An acceptor in a cubic valence band under uniaxial strain

The Luttinger parameters are γ₁ = 1, γ₂ = 0.2 and γ₃ = 0.35. With spin-3/2 matrices J, in effective atomic units, H = 0.75p² − 0.2Σ_a p_a²J_a² − 0.35Σ_(a<b) p_ap_b(J_aJ_b + J_bJ_a) + 0.25J_z² − 1/r. Enclose E, the lowest level with F_z = L_z + J_z ≡ 3/2 mod 4 and even parity, in the 3D continuum.

Bounds, including intermediate ones, are rounded outwards (lower ones down, upper ones up); even an exact value may get a small safety margin. Gaps and percentages come from the printed numbers.

The bands' inverse masses are 0.6 and 1.4 along [001], and 0.3 and 1.7 along [111]. At p = 0 the states J_z = 3/2, 1/2, −1/2, −3/2 have energies 0.5625, 0.0625, 0.0625 and 0.5625, so the lowest edge is E₀ = 0.0625. The kinetic energy is ½p·Gp for a 12×12 matrix G, whose symmetric choice has eigenvalues −0.1850 (×4), 1.135 (×4), 1.65 (×2) and 2.45 (×2). The momenta commute, so 0.05iε_abc J_c + 0.2iε_abc J_c³ can be added to G_ab for free, which makes them 0.3 (×8), 1.2 (×2) and 3.6 (×2).

The kinetic energy is at least 0.1495p², and the sector's lowest Coulomb level has n = 1, so E ≥ −1/(2·0.299·1²) + 0.0625 ≥ −1.6098. From above, the trial function e^(−λr) with nℓ, m, spin = 1s, 0, 3/2 has ⟨H⟩ = 0.5λ² − λ + 0.5625, and λ = 1 gives E ≤ 0.0625.

To prove E ≥ ε, show that H − ε has no negative eigenvalue. For a share t of the kinetic energy, write H − ε = [t(p² + λ²)/2 − 1/r] + W. The bracket is diagonal in the Sturmians, which are Coulomb functions with the common exponent λ and ⟨1/r⟩ = 1. Its entries are tλn − 1, with n = radial nodes + ℓ + 1, so only the first few are negative. W is a sum of squares ‖Xψ‖². Projecting each Xψ on a few Sturmians can only lower it, and leaves a finite matrix (Bazley–Fox).

Take t = 0.29, λ = 2.55 and ε = −0.8804, so that W = ½p·(G − 0.29)p + diag(0.5000375, 0.0000375, 0.0000375, 0.5000375). Drop the last term, which is positive. Let c₁ to c₈ be ψ's coefficients on (nℓ, m, spin) = (1s, 0, 3/2), (2s, 0, 3/2), (3s, 0, 3/2), (3d, 2, −1/2), (3d, 1, 1/2), (3d, 0, 3/2), (3d, −1, −3/2), (3d, −2, −1/2). The bracket is nonnegative on all others, and on these it gives
  −0.2605c₁² + 0.479c₂² + 1.2185c₃² + 1.2185c₄² + 1.2185c₅² + 1.2185c₆² + 1.2185c₇² + 1.2185c₈².
Projected on n ≤ 2, the term in p·(G − t)p adds
  0.6789(c₁ − (√3/3)c₃ + 0.8945c₄ − 1.138c₅ + (40√6/213)c₆ − (10√3/71)c₈)²
  + 0.1708(c₄ − 0.05783c₅ + 1.268c₆ + 0.8675c₈)²
  + 0.1204(c₅ + 1.185c₆ − 1.376c₇ − 1.495c₈)²
  + 0.06301(c₆ − 0.6018c₇ − 0.5321c₈)²
  + 0.04891(c₇ + 1.297c₈)²
  + 0.04836(c₈)².
The sum has the diagonal 0.418, 0.479, 1.44, 1.93, 2.22, 1.87, 1.52, 1.81. Eliminating c₈ down to c₁ gives the pivots 1.81, 1.46, 1.83, 2.17, 1.61, 1.32, 0.479, 0.023. With no negative pivots, E ≥ −0.8804.

Now every square is projected on n ≤ N + 1 and ℓ ≤ max ℓ + 1. The upper bound is Rayleigh–Ritz's on n ≤ N, with its own λ, and both are checked in interval arithmetic.
N | max ℓ | functions | λ | t | lower | upper | gap/binding | seconds, given λ
1 | 0 | 1 | 2.1 | 0.29 | −0.60 | 0.07 | 1.8 | 0.09
2 | 1 | 2 | 1.9 | 0.29 | −0.52 | 0.07 | 1.6 | 0.1
3 | 2 | 8 | 1.9 | 0.26 | −0.41 | −0.269 | 0.39 | 0.1
5 | 4 | 29 | 1.9 | 0.22 | −0.346 | −0.2948 | 0.14 | 0.1
7 | 5 | 59 | 1.9 | 0.21 | −0.321 | −0.2990 | 0.060 | 0.1
10 | 6 | 156 | 3 | 0.082 | −0.3087 | −0.3019 | 0.019 | 0.2
14 | 7 | 268 | 4 | 0.045 | −0.3046 | −0.30227 | 0.0064 | 0.4
20 | 8 | 640 | 5 | 0.029 | −0.30305 | −0.30246 | 0.0016 | 2
The binding energy obeys 0.36496 ≤ E₀ − E ≤ 0.36555, and relative gaps use its lower end. The earlier lower bounds fall short of the best upper one by 358% (G's least eigenvalue) and 158% (the worked projection).

Keeping only the lowest angular momenta, at N = 14 and the same λ, with t searched afresh:
max ℓ | its weight in ψ at N = 20 (uncertified) | lower | upper
0 | 0.7009 | −0.60 | 0.07
2 | 0.2915 | −0.336 | −0.287
4 | 0.0067 | −0.3060 | −0.3002

The best Ritz function's moments (uncertified), with the first trial's in brackets, are ⟨1/r⟩ ≈ 1.44 (1.00), ⟨r⟩ ≈ 1.17 (1.50), ⟨p²⟩ ≈ 3.43 (1.00), ⟨J_z⟩ ≈ 1.09 (1.50) and ⟨J_z²⟩ ≈ 1.68 (2.25).

Other levels, bounded the same way:
sector | level | lower | upper | level − E ≥ | ≤
F_z ≡ 1/2 mod 4, even | 1 | −0.63765 | −0.63710 | −0.33519 | −0.33405
F_z ≡ 3/2 mod 4, odd | 1 | −0.11427 | −0.11425 | 0.18819 | 0.18880
F_z ≡ 1/2 mod 4, odd | 1 | −0.11722 | −0.11720 | 0.18524 | 0.18585

Varying the coefficient of J_z²:
coefficient of J_z² | E₀ | binding at least | at most
0 | 0 | 0.75948 | 0.76005
0.125 | 0.03125 | 0.55405 | 0.55488
0.25 | 0.0625 | 0.36496 | 0.36555
1 | 0.25 | 0.06576 | 0.06579